Order of two Bloch levels at L in a face-centred cubic lattice with space group Fm3̄

A particle in the infinite continuum has H = −∇² + V, with

V = −3 C₁ + 2.5 C₂ + 0.5 C₃
C₁ = cos x cos y cos z
C₂ = cos 2x cos 2y cos 2z
C₃ = cos(4x + 2y) + cos(4x − 2y) + cyclic

Lengths are in units of a/2π and energies of (2πħ/a)²/2m, for a cube of side a. Reciprocal vectors G = (h, j, l) have integer entries that are all even or all odd, and |G|² = h² + j² + l².

At Bloch vector k = (1/2, 1/2, 1/2), sector A is odd under (x, y, z) → (−y, −z, −x). Sector B is even under (−y, −z, −x). Bound their lowest levels, E_A and E_B, and Δ = E_B − E_A. “+ cyclic” adds the two images, under x → y → z → x, of all the terms before it in its sum.

Bounds are rounded outwards (lower ones down, upper ones up), and each term in a sum's upper bound is rounded up. Percentages and bounds on Δ come from the printed numbers.

Term by term V ≥ −(3×1 + 2.5×1 + 0.5×6) = −8.5, and subdividing the cell proves V ≥ v = −5.51.

Sector A has symmetrized waves of kinetic energy 0.75, 2.75, 4.75, …, of which eleven are needed.

function | kinetic energy t | mean square
f₁ = sin(x/2 + y/2 + z/2) | 0.75 | 1/2
f₂ = sin(3x/2 − y/2 − z/2) + cyclic | 2.75 | 3/2
f₃ = sin(3x/2 + 3y/2 − z/2) + cyclic | 4.75 | 3/2
f₄ = sin(3x/2 + 3y/2 + 3z/2) | 6.75 | 1/2
f₅ = sin(5x/2 − 3y/2 − 3z/2) + cyclic | 10.75 | 3/2
f₆ = sin(7x/2 + 3y/2 − z/2) + cyclic | 14.75 | 3/2
f₇ = sin(5x/2 + 5y/2 − 3z/2) + cyclic | 14.75 | 3/2
f₈ = sin(7x/2 − 5y/2 − z/2) + cyclic | 18.75 | 3/2
f₉ = sin(5x/2 + 5y/2 + 5z/2) | 18.75 | 1/2
f₁₀ = sin(9x/2 − 3y/2 + z/2) + cyclic | 22.75 | 3/2
f₁₁ = sin(9x/2 + 5y/2 + z/2) + cyclic | 26.75 | 3/2

C₁f₁ = −(1/8) f₁ + (1/8) f₂ + (1/8) f₃ + (1/8) f₄
C₂f₁ = −(1/8) f₄ + (1/8) f₅ + (1/8) f₇ + (1/8) f₉
C₃f₁ = −(1/2) f₆ − (1/2) f₈ + (1/2) f₁₀ + (1/2) f₁₁
Vf₁ = 0.375 f₁ − 0.375 f₂ − 0.375 f₃ − 0.6875 f₄ + 0.3125 f₅ − 0.25 f₆ + 0.3125 f₇ − 0.25 f₈ + 0.3125 f₉ + 0.25 f₁₀ + 0.25 f₁₁

So f₁ has energy θ = 0.75 + 0.375 = 1.125, and squared couplings (after normalization) w₂ = 0.375²×3 = 0.421875, w₃ = 0.375²×3 = 0.421875, w₄ = 0.6875² = 121/256, w₅ = 0.3125²×3 = 75/256, w₆ = 0.25²×3 = 0.1875, w₇ = 0.3125²×3 = 75/256, w₈ = 0.25²×3 = 0.1875, w₉ = 0.3125² = 25/256, w₁₀ = 0.25²×3 = 0.1875 and w₁₁ = 0.25²×3 = 0.1875. W = V − v is nonnegative with mean 5.885 in f₁, so Cauchy–Schwarz gives W ≥ |Wf₁⟩⟨Wf₁|/⟨f₁, Wf₁⟩ (Aronszajn). This rank-one term lifts the lowest level of −∇² + v from −4.76 to at least E, for any E between that and the next level, −2.76, at which Σ w/(t + v − E) ≤ 5.885²/(E + 4.76) − 5.885. At E = −2.8 the left side is 0.421875/0.04 + 0.421875/2.04 + (121/256)/4.04 + (75/256)/8.04 + (123/256)/12.04 + (73/256)/16.04 + 0.1875/20.04 + 0.1875/24.04 ≤ 10.547 + 0.207 + 0.117 + 0.037 + 0.040 + 0.018 + 0.010 + 0.008 = 10.984 and the right is at least 11.785, so E_A ≥ −2.8. V averages 0.75 in f₂, so f₁ + u f₂ has energy (1.125 − 2.25 u + 10.5 u²)/(1 + 3 u²), and u = 0.15 gives E_A ≤ 0.96.

Sector B starts at t = 0.75, 2.75, 4.75, …, of which eleven are needed.

function | t | mean square
g₁ = cos(x/2 + y/2 + z/2) | 0.75 | 1/2
g₂ = cos(3x/2 − y/2 − z/2) + cyclic | 2.75 | 3/2
g₃ = cos(3x/2 + 3y/2 − z/2) + cyclic | 4.75 | 3/2
g₄ = cos(3x/2 + 3y/2 + 3z/2) | 6.75 | 1/2
g₅ = cos(5x/2 − 3y/2 − 3z/2) + cyclic | 10.75 | 3/2
g₆ = cos(7x/2 + 3y/2 − z/2) + cyclic | 14.75 | 3/2
g₇ = cos(5x/2 + 5y/2 − 3z/2) + cyclic | 14.75 | 3/2
g₈ = cos(7x/2 − 5y/2 − z/2) + cyclic | 18.75 | 3/2
g₉ = cos(5x/2 + 5y/2 + 5z/2) | 18.75 | 1/2
g₁₀ = cos(9x/2 − 3y/2 + z/2) + cyclic | 22.75 | 3/2
g₁₁ = cos(9x/2 + 5y/2 + z/2) + cyclic | 26.75 | 3/2

C₁g₁ = (1/8) g₁ + (1/8) g₂ + (1/8) g₃ + (1/8) g₄
C₂g₁ = (1/8) g₄ + (1/8) g₅ + (1/8) g₇ + (1/8) g₉
C₃g₁ = (1/2) g₆ + (1/2) g₈ + (1/2) g₁₀ + (1/2) g₁₁
Vg₁ = −0.375 g₁ − 0.375 g₂ − 0.375 g₃ − 0.0625 g₄ + 0.3125 g₅ + 0.25 g₆ + 0.3125 g₇ + 0.25 g₈ + 0.3125 g₉ + 0.25 g₁₀ + 0.25 g₁₁

Here θ = 0.75 − 0.375 = 0.375, and w₂ = 0.375²×3 = 0.421875, w₃ = 0.375²×3 = 0.421875, w₄ = 0.0625² = 1/256, w₅ = 0.3125²×3 = 75/256, w₆ = 0.25²×3 = 0.1875, w₇ = 0.3125²×3 = 75/256, w₈ = 0.25²×3 = 0.1875, w₉ = 0.3125² = 25/256, w₁₀ = 0.25²×3 = 0.1875 and w₁₁ = 0.25²×3 = 0.1875. Now W has mean 5.135, and E = −2.82 lies between −4.76 and −2.76. The sum is 0.421875/0.06 + 0.421875/2.06 + (1/256)/4.06 + (75/256)/8.06 + (123/256)/12.06 + (73/256)/16.06 + 0.1875/20.06 + 0.1875/24.06 ≤ 7.032 + 0.205 + 0.001 + 0.037 + 0.040 + 0.018 + 0.010 + 0.008 = 7.351, against 5.135²/1.94 − 5.135 ≥ 8.456, so E_B ≥ −2.82. V averages −0.75 in g₂, so g₁ + u g₂ has energy (0.375 − 2.25 u + 6 u²)/(1 + 3 u²), and u = 0.2 gives E_B ≤ 0.15.

So far −3.78 ≤ Δ ≤ 2.95, which leaves the order open. Now let P project on a sector's n functions of least kinetic energy, listed above or not. Ritz's upper bound ignores the rest. Schur's lower bound keeps the couplings to them, but lowers V to −5.51 among them. Aronszajn's lowers W = V + 5.51 ≥ 0 to WP(PWP)⁻¹PW, and also bounds the second level, which Temple's inequality needs.

sector | n | Ritz (upper) | Schur | Aronszajn | Temple | (upper − best lower)/splitting | time
A | 1 | 1.13 | −2.88 | −2.80 | no bound | 531% | 5 ms
A | 3 | 0.91 | 0.22 | 0.29 | −8.42 | 84% | 5 ms
A | 7 | 0.80 | 0.65 | 0.66 | 0.19 | 19% | 8 ms
A | 17 | 0.733 | 0.705 | 0.706 | 0.516 | 3.6% | 7 ms
A | 40 | 0.71192 | 0.71131 | 0.71132 | 0.70235 | 0.081% | 16 ms
A | 94 | 0.711402 | 0.711388 | 0.711388 | 0.711017 | 0.0019% | 39 ms
B | 1 | 0.38 | −2.91 | −2.82 | no bound | 432% | 5 ms
B | 3 | 0.07 | −0.10 | −0.09 | −1.27 | 22% | 5 ms
B | 7 | 0.06 | −0.08 | −0.08 | −0.69 | 19% | 5 ms
B | 17 | −0.010 | −0.035 | −0.035 | −0.237 | 3.4% | 8 ms
B | 40 | −0.02859 | −0.02907 | −0.02907 | −0.03693 | 0.065% | 14 ms
B | 94 | −0.028993 | −0.029007 | −0.029007 | −0.029372 | 0.0019% | 39 ms

Hence −0.740409 ≤ Δ ≤ −0.740381, and B is lower. Among all the levels at this k (uncertified), E_A is band 2 and E_B is band 1.

First-order perturbation theory gives Δ = −0.75. Second order gives 1.125 − 0.421875/2 − 0.421875/4 − (121/256)/6 − (75/256)/10 − (123/256)/14 − (73/256)/18 − 0.1875/22 − 0.1875/26 ≈ 0.6346 for A, which is provably too low, by about 10% of |Δ|. For B it gives 0.375 − 0.421875/2 − 0.421875/4 − (1/256)/6 − (75/256)/10 − (123/256)/14 − (73/256)/18 − 0.1875/22 − 0.1875/26 ≈ −0.0372, which is provably too low, by about 1.1% of |Δ|.

Against E_A ≈ 0.7114, at n = 7 the Ritz value, 0.7954, is 0.0840 too high and the Schur bound, 0.6591, is 0.0523 too low. The omitted part of the state has mean kinetic energy 15 and mean potential −0.7 (uncertified), where the bound assumes −5.51. Giving every omitted function the least of their kinetic energies, 10.75, makes the Schur bound 0.5170, which multiplies its error by 3.7. Using the floor −8.5 instead makes the Schur bound 0.5430, which multiplies its error by 3.2.